Two-electron density-matrix bounds for ClNB with N–Cl at 3.2 Å, (7e, 7o)

The model geometry is linear, with these bond lengths in Å: B–N 1.25; N–Cl 1.62. From there N–Cl is set to 3.2 Å, the pieces moving rigidly. H is the Coulomb Hamiltonian of 7 electrons in the 7 natural orbitals of a ²A₁ CASSCF/cc-pVDZ solution, with 11 inner orbitals (7 a₁, 2 b₁, 2 b₂) kept full. This finite model is defined by its integrals in double precision, and its lower bounds say nothing about the continuum.

Orbitals (C2v labels; main atomic weights):
1 (b₁), 2 (b₂): π(B–N); N 2p 65%, B 2p 35%
3 (a₁): σ(B–N); N 2p 48%, B 2s 31%
4 (a₁): Cl 3pσ
5 (a₁): nonbonding σ; N 2p 33%, B 2s 32%, B 2p 31%
6 (b₁), 7 (b₂): π*(B–N); B 2p 64%, N 2p 35%

The determinant Φ with occupations |2221000⟩ and unpaired spins up lies at −538.3400 hartree. E is H's lowest doublet eigenvalue, in millihartree (mEh) from there, and −E will be called the correlation energy. How closely does each positivity condition bound E, and what does it forbid?

Energy bounds are rounded outwards (lower ones down, upper ones up). The gaps and percentages that follow come from the printed numbers, and are rounded down where marked ≥.

⟨H⟩ is linear in the one- and two-electron density matrices (the moments), so its minimum under conditions that every state obeys is a lower bound, here certified in interval arithmetic. The minimizing moments are called the optimum. With annihilators a, occupations n = a†a and their total N, ⟨B†B⟩ ≥ 0 for any linear combination B of monomials aa (D), a†a† (Q) or a†a (G). For aaa (T1) or a†aa (T2), the three-electron terms cancel in ⟨B†B + BB†⟩ ≥ 0. With S_z = S = 1/2, the sum rules are ⟨X(N↑ − 4)⟩ = ⟨X(N↓ − 3)⟩ = ⟨XS₊⟩ = 0 for X = 1 or a†a. They fix 6 ↑↑, 12 ↑↓ and 3 ↓↓ electron pairs, and 3, 12 and 6 hole pairs. The 503 distinct moments fill blocks of these sizes.
operators | A₁ | A₂ | B₁ | B₂
D, Q, ΔS_z = 0 | 17 | 8 | 12 | 12
D, Q, ΔS_z = ±1 | 5 | 4 | 6 | 6
G, ΔS_z = 0 | 34 | 16 | 24 | 24
G, ΔS_z = ±1 | 17 | 8 | 12 | 12
T1, ΔS_z = ±1/2 | 39 | 36 | 36 | 36
T1, ΔS_z = ±3/2 | 7 | 12 | 8 | 8
T2, ΔS_z = ±1/2 | 138 | 108 | 122 | 122
T2, ΔS_z = ±3/2 | 39 | 36 | 36 | 36

H couples Φ by V = 176 mEh to a function with occupations |2201200⟩ that lies Δ = 350 above it, so those two alone reach about Δ/2 − √(V² + Δ²/4) = −73. Full CI (208 ²A₁ functions) gives a state Ψ with the leading weights |2221000⟩ 0.805, |2201200⟩ 0.079, |1211110⟩ 0.027, |2111101⟩ 0.027, |1121011⟩ 0.014, |0221020⟩ 0.012 and occupations 1.914, 1.914, 1.754, 0.999, 0.248, 0.085, 0.085. Ψ proves E ≤ −191.46 and is numerically exact, so a lower bound's gap to that is its own slack. Among cheaper upper bounds, CISD (47 functions) gives −166, CISDT (123 functions) gives −169 and CISDTQ (185 functions) gives −189.47, with excitations counted by orbital occupations.

In the ladder, Pauli caps each spin orbital at one electron. An eigenvalue is the least value of a condition's mean square over B with coefficients of norm 1, and the last column has those below −10⁻⁵ of the next two conditions, at each optimum.
conditions | E ≥ | gap | gap over −E | seconds | eigenvalues
D | −2028 | 1836.54 | 959% | 0.1 | Q −2.5, G −8.8
D+Pauli | −1862 | 1670.54 | 873% | 0.1 | Q −0.99, G −4.6
DQ | −1053 | 861.54 | 450% | 0.2 | G −1.7, T1 −0.41
DG | −223.3 | 31.84 | 17% | 0.2 | Q −0.16, T1 −0.15
DQG | −211.32 | 19.86 | 10% | 0.2 | T1 −0.032, T2 −0.034
DQG+T1 | −201.81 | 10.35 | 5.4% | 0.5 | T2 −0.0096
DQG+T2 | −193.47 | 2.01 | 1.0% | 3.6 | T1 −0.00021
DQG+T1+T2 | −193.47 | 2.01 | 1.0% | 4.8 | –

D alone lets orbital 3 [σ(B–N)] hold 3.47 electrons, and Pauli closes 9.0% of the D gap.

The D+Pauli optimum violates Q, for example on orbitals 3 [σ(B–N)] and 4 [Cl 3pσ]. For B = a†₃↑a†₄↑, B†B = (1−n₃↑)(1−n₄↑) = 1 − n₃↑ − n₄↑ + n₃↑n₄↑ has the rounded mean 0.000 in Ψ, but −0.986 in that optimum. In all, Q closes 48% of the D+Pauli gap. Imposing this inequality alone gives E ≥ −1827, or 4.3% of the gain from Q. All of Q on these 2 orbitals gives E ≥ −1691, or 21% of that gain.

The DQ optimum violates G, for example on orbitals 1, 2 [π(B–N)], 3 [σ(B–N)], 5 [nonbonding σ] and 6, 7 [π*(B–N)]. Take B₁ = a†₅↓a₃↓, B₂ = a†₁↑a₆↑ and B₃ = a†₂↓a₇↓.
rounded mean of | Ψ | DQ
B₁†B₁ = n₃↓(1−n₅↓) = n₃↓ − n₃↓n₅↓ | 0.862 | 0.734
B₂†B₂ = (1−n₁↑)n₆↑ = n₆↑ − n₁↑n₆↑ | 0.034 | 0.262
B₃†B₃ = (1−n₂↓)n₇↓ = n₇↓ − n₂↓n₇↓ | 0.034 | 0.262
B₁†B₂ = a†₃↓a₅↓a†₁↑a₆↑ = −a†₁↑a†₃↓a₆↑a₅↓ | −0.092 | −0.413
B₁†B₃ = a†₃↓a₅↓a†₂↓a₇↓ = −a†₂↓a†₃↓a₇↓a₅↓ | −0.022 | −0.431
B₂†B₃ = a†₆↑a₁↑a†₂↓a₇↓ = −a†₂↓a†₆↑a₇↓a₁↑ | 0.015 | −0.072
For B = B₁ + B₂ + B₃, the last column gives ⟨B†B⟩ = 0.734 + 0.262 + 0.262 − 2×0.413 − 2×0.431 − 2×0.072 = −0.574, against 0.732 in Ψ. In all, G closes 98% of the DQ gap. Imposing this 3×3 block alone gives E ≥ −1047, or 0.7% of the gain from G. All of G on these 6 orbitals gives E ≥ −314.1, or 88% of that gain.

The DG optimum violates Q, for example on orbitals 1, 2 [π(B–N)]. Take B₁ = a†₁↑a†₁↓ and B₂ = a†₂↑a†₂↓.
rounded mean of | Ψ | DG
B₁†B₁ = (1−n₁↑)(1−n₁↓) = 1 − n₁↑ − n₁↓ + n₁↑n₁↓ | 0.019 | −0.022
B₂†B₂ = (1−n₂↑)(1−n₂↓) = 1 − n₂↑ − n₂↓ + n₂↑n₂↓ | 0.019 | −0.022
B₁†B₂ = a₁↓a₁↑a†₂↑a†₂↓ = a†₂↑a†₂↓a₁↓a₁↑ | 0.005 | −0.064
The last column's −0.022 for B₁ is already impossible, and the cross term makes it worse. For B = B₁ + B₂, ⟨B†B⟩ = −0.022 − 0.022 − 2×0.064 = −0.172, against 0.048 in Ψ. In all, Q closes 38% of the DG gap. Imposing this 2×2 block alone gives E ≥ −220.1, or 27% of the gain from Q. All of Q on these 2 orbitals gives E ≥ −219.9, or 28% of that gain.

The DQG optimum violates T1, for example on orbitals 3 [σ(B–N)] and 5 [nonbonding σ]. For B = a₅↓a₅↑a₃↓ (braces are anticommutators), {B†, B} = n₃↓n₅↑n₅↓ + (1−n₃↓)(1−n₅↑)(1−n₅↓) = 1 − n₃↓ − n₅↑ − n₅↓ + n₃↓n₅↑ + n₃↓n₅↓ + n₅↑n₅↓ has the mean 0.008 in Ψ, but −0.020 in that optimum. In all, T1 closes 48% of the DQG gap. Imposing this inequality alone gives E ≥ −210.98, or 3.6% of the gain from T1. All of T1 on these 2 orbitals gives E ≥ −210.87, or 4.7% of that gain.

The DQG optimum violates T2, for example on orbitals 2 [π(B–N)] and 6, 7 [π*(B–N)]. For B = a†₆↑a₇↑a₂↑, {B†, B} = n₂↑(1−n₆↑)n₇↑ + (1−n₂↑)n₆↑(1−n₇↑) = n₆↑ − n₂↑n₆↑ + n₂↑n₇↑ − n₆↑n₇↑ has the mean 0.010 in Ψ, but −0.012 in that optimum. In all, T2 closes 90% of the DQG gap. Imposing this inequality alone gives E ≥ −211.11, or 1.2% of the gain from T2. All of T2 on these 3 orbitals gives E ≥ −210.69, or 3.5% of that gain.

The DQG+T1 optimum violates T2, for example on orbitals 5 [nonbonding σ] and 6, 7 [π*(B–N)]. Take B₁ = a†₇↓a₇↑a₅↑ and B₂ = a†₆↓a₆↑a₅↑.
rounded mean of | Ψ | DQG+T1
{B₁†, B₁} = n₅↑n₇↑(1−n₇↓) + (1−n₅↑)(1−n₇↑)n₇↓ = n₇↓ + n₅↑n₇↑ − n₅↑n₇↓ − n₇↑n₇↓ | 0.0101 | 0.0045
{B₂†, B₂} = n₅↑n₆↑(1−n₆↓) + (1−n₅↑)(1−n₆↑)n₆↓ | 0.0101 | 0.0045
{B₁†, B₂} = [n₅↑ + (1−n₅↑)]a†₆↓a†₇↑a₇↓a₆↑ = a†₆↓a†₇↑a₇↓a₆↑ | −0.0048 | −0.0068
In the last column the cross term's size exceeds the Cauchy–Schwarz limit √(0.0045×0.0045) = 0.0045. For B = B₁ + B₂, ⟨B†B + BB†⟩ = 0.0045 + 0.0045 − 2×0.0068 = −0.0046, against 0.0106 in Ψ. In all, T2 closes 81% of the DQG+T1 gap. Imposing this 2×2 block alone gives E ≥ −201.76, or 0.6% of the gain from T2. All of T2 on these 3 orbitals gives E ≥ −201.75, or 0.7% of that gain.

The optima's moments, here and above, are uncertified. In this selection, n with no arrow counts both spins, and S is an orbital's spin.
rounded mean of | Ψ | DQG+T1+T2 | DQG+T1 | DQG | DQ
n₁, n₂ | 1.914 | 1.909 | 1.885 | 1.863 | 1.474
n₃ | 1.754 | 1.753 | 1.751 | 1.745 | 1.472
n₄ | 0.999 | 0.999 | 1.000 | 1.002 | 1.000
n₅ | 0.248 | 0.250 | 0.294 | 0.332 | 0.528
n₆, n₇ | 0.085 | 0.090 | 0.093 | 0.097 | 0.526
a†₅↑a†₅↓a₃↓a₃↑ | −0.271 | −0.270 | −0.257 | −0.257 | −0.446
a†₆↑a†₆↓a₁↓a₁↑ | −0.122 | −0.125 | −0.134 | −0.132 | −0.374
a†₅↑a†₅↓a₁↓a₁↑ | −0.043 | −0.044 | −0.023 | −0.019 | −0.029
S₅·S₆ | −0.020 | −0.021 | −0.024 | −0.032 | 0.016
S₁·S₃ | −0.020 | −0.020 | −0.026 | −0.027 | 0.016

So −193.47 ≤ E ≤ −191.46. CISD provably holds at least 166/211.32 ≥ 78.5% of the correlation energy by DQG, and 166/193.47 ≥ 85.8% by DQG+T1+T2.